A wire network of five cells at flux 1/6 per square

1 · · ·
2 2 3 4
2 3 3 ·
2 5 · ·

Equal digits mark the unit squares of one cell, and thin wires follow the cells' outlines. With f = 1/6 flux quanta per square, bound the lowest eigenvalue λ of (−i d/ds − a)², where a is the vector potential along a wire and junctions are Kirchhoff. In a superconductor, λ sets the Little–Parks shift of Tc.

Bounds are rounded outwards (lower ones down, upper ones up). Percentages come from the printed bounds.

From the picture's lower left corner, the junctions are at A(0, 3), B(1, 3), C(2, 3), D(3, 3), E(3, 2), F(1, 1), G(2, 1), H(1, 0). A ring of length P whose flux is δ from an integer costs at least (2πδ/P)². Share out each wire's kinetic energy among rings:

cells enclosed | wires | P | flux | level | share | share×level ≥
1 | AB AB′ | 4 | 1/6 | π²/144 | 1/2 | 0.0342
2 | AB AH BC CF FH | 10 | 2/3 | π²/225 | 1/4 | 0.0109
3 | CD CF DE EG FG | 8 | 1/2 | π²/64 | 1/4 | 0.0385
4 | DE DE′ | 4 | 1/6 | π²/144 | 1/2 | 0.0342
5 | FG FH GH | 4 | 1/6 | π²/144 | 1/2 | 0.0342
1, 2, 3, 4 | AB′ AH BC CD DE′ EG FG FH | 16 | 3/2 | π²/256 | 1/4 | 0.0096
1, 2, 3, 5 | AB′ AH BC CD DE EG GH | 14 | 3/2 | π²/196 | 1/4 | 0.0125
2, 3, 4, 5 | AB AH BC CD DE′ EG GH | 14 | 3/2 | π²/196 | 1/4 | 0.0125

No wire's shares may exceed 1 in all, and each wire collects share×level from every ring through it. The phase θ is for later.

wire | cells beside it | ℓ | θ = 2πf∫x dy | share used | cost per probability
AB | 1, 2 | 1 | 0 | 1 | 0.0342 + 0.0109 + 0.0125 = 0.0576
AB′ | 1 | 3 | −π/3 | 1 | 0.0342 + 0.0096 + 0.0125 = 0.0563
AH | 2 | 4 | 0 | 1 | 0.0109 + 0.0096 + 0.0125 + 0.0125 = 0.0455
BC | 2 | 1 | 0 | 1 | 0.0109 + 0.0096 + 0.0125 + 0.0125 = 0.0455
CD | 3 | 1 | 0 | 1 | 0.0385 + 0.0096 + 0.0125 + 0.0125 = 0.0731
CF | 2, 3 | 3 | −π | 1/2 | 0.0109 + 0.0385 = 0.0494
DE | 3, 4 | 1 | −π | 1 | 0.0385 + 0.0342 + 0.0125 = 0.0852
DE′ | 4 | 3 | −4π/3 | 1 | 0.0342 + 0.0096 + 0.0125 = 0.0563
EG | 3 | 2 | −π | 1 | 0.0385 + 0.0096 + 0.0125 + 0.0125 = 0.0731
FG | 3, 5 | 1 | 0 | 1 | 0.0385 + 0.0342 + 0.0096 = 0.0823
FH | 2, 5 | 1 | −π/3 | 1 | 0.0109 + 0.0342 + 0.0096 = 0.0547
GH | 5 | 2 | −2π/3 | 1 | 0.0342 + 0.0125 + 0.0125 = 0.0592

The cheapest wire bounds the whole, so λ ≥ 0.0455, set by AH and BC. From above, London's trial state has constant modulus. If its phase winds (0, 1, 0, 0, 0) times around the cells, its loop currents 2πj obey Kirchhoff's equations, with lengths as resistances and winding − flux as the source:

4j₁ − j₂ = −1/6
−j₁ + 10j₂ − 3j₃ − j₅ = 1 − 2/3
−3j₂ + 8j₃ − j₄ − j₅ = −1/2
−j₃ + 4j₄ = −1/6
−j₂ − j₃ + 4j₅ = −1/6

Thus j ≈ (−0.0418, −0.0003, −0.0779, −0.0611, −0.0612), and Σj×(right side) ≈ 0.06620. Times 4π², over the total length 23, this gives λ ≤ 0.1137. The windings (0, 1, 1, 0, 0) give the next-lowest value, 0.1149.

Solving on each wire gives an exact count. The levels below k² number Σ⌊kℓ/π⌋ plus the negative pivots of the Hermitian matrix with diagonal Σ cot kℓ and off-diagonals −Σexp(iθ)/sin kℓ.

Here every kℓ is below π, so only the pivots count.

k | pivots, A to H | count
0.301 | 4.39, 3.30, 3.78, 4.22, 1.37, 5.58, 3.12, 0.0037 | 0
0.3011 | 4.39, 3.29, 3.78, 4.22, 1.37, 5.57, 3.12, −0.00081 | 1

The count gives 0.090601 ≤ λ ≤ 0.090662. The rings reach 50% of that upper bound, and London's exceeds it by 25%.

The three methods at this and other fields:

flux f | rings' bound, best shares | λ | London's bound | windings
1/20 | 0.0164 | 0.0288 to 0.0289 | 0.0295 | (0, 0, 0, 0, 0)
1/10 | 0.0345 | 0.0633 to 0.0634 | 0.0746 | (0, 1, 0, 0, 0)
1/6 | 0.0476 | 0.090601 to 0.090662 | 0.114 | (0, 1, 0, 0, 0)
1/5 | 0.0308 | 0.0781 to 0.0782 | 0.0834 | (0, 1, 1, 0, 0)
3/10 | 0.0503 | 0.131 to 0.132 | 0.146 | (0, 1, 1, 0, 0)
2/5 | 0.0476 | 0.193 to 0.194 | 0.243 | (0, 2, 1, 0, 0)
1/2 | 0.0685 | 0.205 to 0.206 | 0.339 | (0, 2, 1, 1, 1)